Heat-bath dynamics of a binary source with two bits of memory

A doubly infinite stationary sequence of bits continues with a 1 after 00, 01, 10 and 11 with probabilities 2/3, 3/4, 3/4 and 3/4. At rate 1 each site is redrawn given all the others. Bound the generator's gap Δ in equilibrium.

All bounds are rounded outwards (lower ones down, upper ones up), and net rates are rounded down. The percentage width comes from the printed bounds, as does the percentage after “at least”, which is rounded down.

Minus the generator is H = Σhᵢ, with projectors hᵢ = 1 − (conditional average over site i). In each context, with a dot for that site, the odds of 0:1 are
8:9 in 00·00
16:27 in 00·01 10·00
4:9 in 00·10 00·11 01·00 11·00
8:27 in 01·01 10·10 10·11 11·01
1:3 in 01·10 01·11 11·10 11·11
32:81 in 10·01

Path coupling gives Δ ≥ κ if a one-site difference between two copies always heals faster, by κ, than it spreads. It spreads to a neighbour at the difference of that neighbour's two flip rates. The worst contexts, one for each net rate:
context | healing rate | spreading rates at offsets −2,−1,1,2 | net
0100·0001 | 1 | 36/455, 216/1505, 36/221, 432/4859 | 0.525
0000·0010 | 1 | 72/731, 36/221, 216/1505, 36/455 | 307/595
1000·0001 | 1 | 432/4859, 36/221, 36/221, 432/4859 | 0.496
0000·0001 | 1 | 72/731, 36/221, 36/221, 432/4859 | 0.486
0000·0000 | 1 | 72/731, 36/221, 36/221, 72/731 | 0.477
So Δ ≥ 0.477.

H² is H plus anticommutators, and only nearby ones can be negative. They obey {hᵢ,hⱼ} ≥ −c(hᵢ + hⱼ), with c the largest canonical correlation below 1 between the two sites, given the rest. The leading cases at each distance, one for each nonzero value:
context | joint weights | c²
00··00 | [[32,36], [36,81]] | 1296²/(68·117·68·117) = 1296/48841
00··01 | [[64,108], [72,243]] | 7776²/(172·315·136·351) = 7776/332605
00··10 | [[16,36], [27,81]] | 324²/(52·108·43·117) = 27/7267
01··01 | [[32,81], [72,243]] | 1944²/(113·315·104·324) = 162/51415
01··10 | [[8,27], [27,81]] | 81²/(35·108·35·108) = 9/19600
10··01 | [[128,216], [216,729]] | 46656²/(344·945·344·945) = 46656/2265025
00·0·00 | [[128,144], [144,243]] | 10368²/(272·387·272·387) = 5184/534361
00·0·01 | [[256,432], [288,729]] | 62208²/(688·1017·544·1161) = 31104/3551929
00·0·10 | [[64,144], [72,243]] | 5184²/(208·315·136·387) = 2592/332605
01·0·01 | [[128,216], [288,729]] | 31104²/(344·1017·416·945) = 15552/2210845
01·0·10 | [[32,72], [72,243]] | 2592²/(104·315·104·315) = 1296/207025
10·0·01 | [[512,864], [864,2187]] | 373248²/(1376·3051·1376·3051) = 186624/23609881
So c ≤ 36/221 and 72/731 at distances 1 and 2: H² ≥ (1 − 2Σc)H gives Δ ≥ 0.477.

The transfer matrix on 00, 01, 10, 11 is [[4,8,0,0], [0,0,3,9], [3,9,0,0], [0,0,3,9]]/12. From x(x − 1)(48x² − 4x − 1) = 0 its top eigenvalue is 1, with left vector (3, 8, 8, 24) and right (1, 1, 1, 1). So P(000) = 1/43, P(001) = 2/43, P(010) = 2/43, P(011) = 6/43, P(100) = 2/43, P(101) = 6/43, P(110) = 6/43, P(111) = 18/43.

Upper bounds. A test function Σₓe^(ikx)uₓ gives Δ ≤ f/S, its Dirichlet form over its variance, per site. Below, [w] is 1 where the string w occurs and 0 elsewhere. For u = [0] at k = 0, f sums probability × rate × |change|² over one direction of each move that contributes: 00(1→0)00 1/344 × 8/17 × 1; 00(1→0)01 3/344 × 16/43 × 1; 00(1→0)1 3/86 × 4/13 × 1; 10(1→0)00 3/344 × 16/43 × 1; 10(1→0)01 9/344 × 32/113 × 1; 10(1→0)1 9/86 × 8/35 × 1; 1(1→0)00 3/86 × 4/13 × 1; 1(1→0)01 9/86 × 8/35 × 1; 1(1→0)1 18/43 × 1/4 × 1. S is the Fourier sum of the covariances at all distances, and both come from unrounded values. The best few distinct bounds from each length of string, with k the best multiple of π/2 or π/3 for each u:
u | mean | covariance at distance 0, 1, … | k | S | f | Δ ≤
[0] | 11/43 | 352/1849, 8/1849, 8/1849 | 0 | 0.2089 | 0.1892 | 0.906
[01] | 8/43 | 280/1849, −64/1849, 1/3698 | π | 488/2193 | 0.259 | 1.17
[11] | 24/43 | 456/1849, 198/1849, 9/3698 | 0 | 0.471 | 222/455 | 1.04
[101] | 6/43 | 222/1849, −36/1849, 99/14792 | π | 126/731 | 0.189 | 1.10
[111] | 18/43 | 450/1849, 513/3698, 891/14792 | 0 | 0.647 | 0.745 | 1.16
[1111] | 27/86 | 1593/7396, 0.137, 0.0780, 0.0339 | 0 | 0.716 | 0.910 | 1.28
Optimizing u on 3, 4, 5, 7, 9 sites (4, 8, 16, 64, 256 parameters, 0.4 s) gives Δ ≤ 0.89766, 0.89752, 0.897496, 0.897495, 0.897495 at k = 0.

Lower bounds. Let εₘ be the least nonzero level of m consecutive terms with the worst fixed boundary. Terms more than 2 apart commute, so their products are ≥ 0, and ‖h‖ ≤ 1. Squaring the block and adding its translates, as Knabe did, then gives Δ ≥ (mεₘ − 2²)/(m − 2). Gosset and Mozgunov's weights j(m + 1 − j) on the terms give (225/196)(ε₈ − 8/15) at m = 8. A semidefinite program also finds a γ for which H² − γH splits into positive m-term pieces and positive distant products, so Δ ≥ γ.
m | largest matrix | εₘ ≥ | that boundary | Knabe | Gosset–Mozgunov | unknowns in the program | γ | seconds
3 | 8 | 0.8393 | 00…00 | none | none | 96 | 0.8894 | 0.07
4 | 16 | 0.8523 | 00…00 | none | none | 448 | 0.89661 | 0.1
5 | 32 | 0.8616 | 00…00 | 0.102 | none | 1920 | 0.897398 | 2
6 | 64 | 0.8675 | 00…00 | 0.301 | 0.0974 | – | not run | 0.04
7 | 128 | 0.8713 | 00…00 | 0.419 | 0.277 | – | not run | 0.1
8 | 256 | 0.8737 | 00…00 | 0.498 | 0.390 | – | not run | 0.6

So 0.897398 ≤ Δ ≤ 0.897495, a width of 0.011% of the upper bound. The level ε₈ ≤ 0.8738, with 14, 18, 10, 8, 8, 10, 18, 14% of its energy on successive terms, lies at least 2.6% below Δ: the ends put it inside the bulk gap.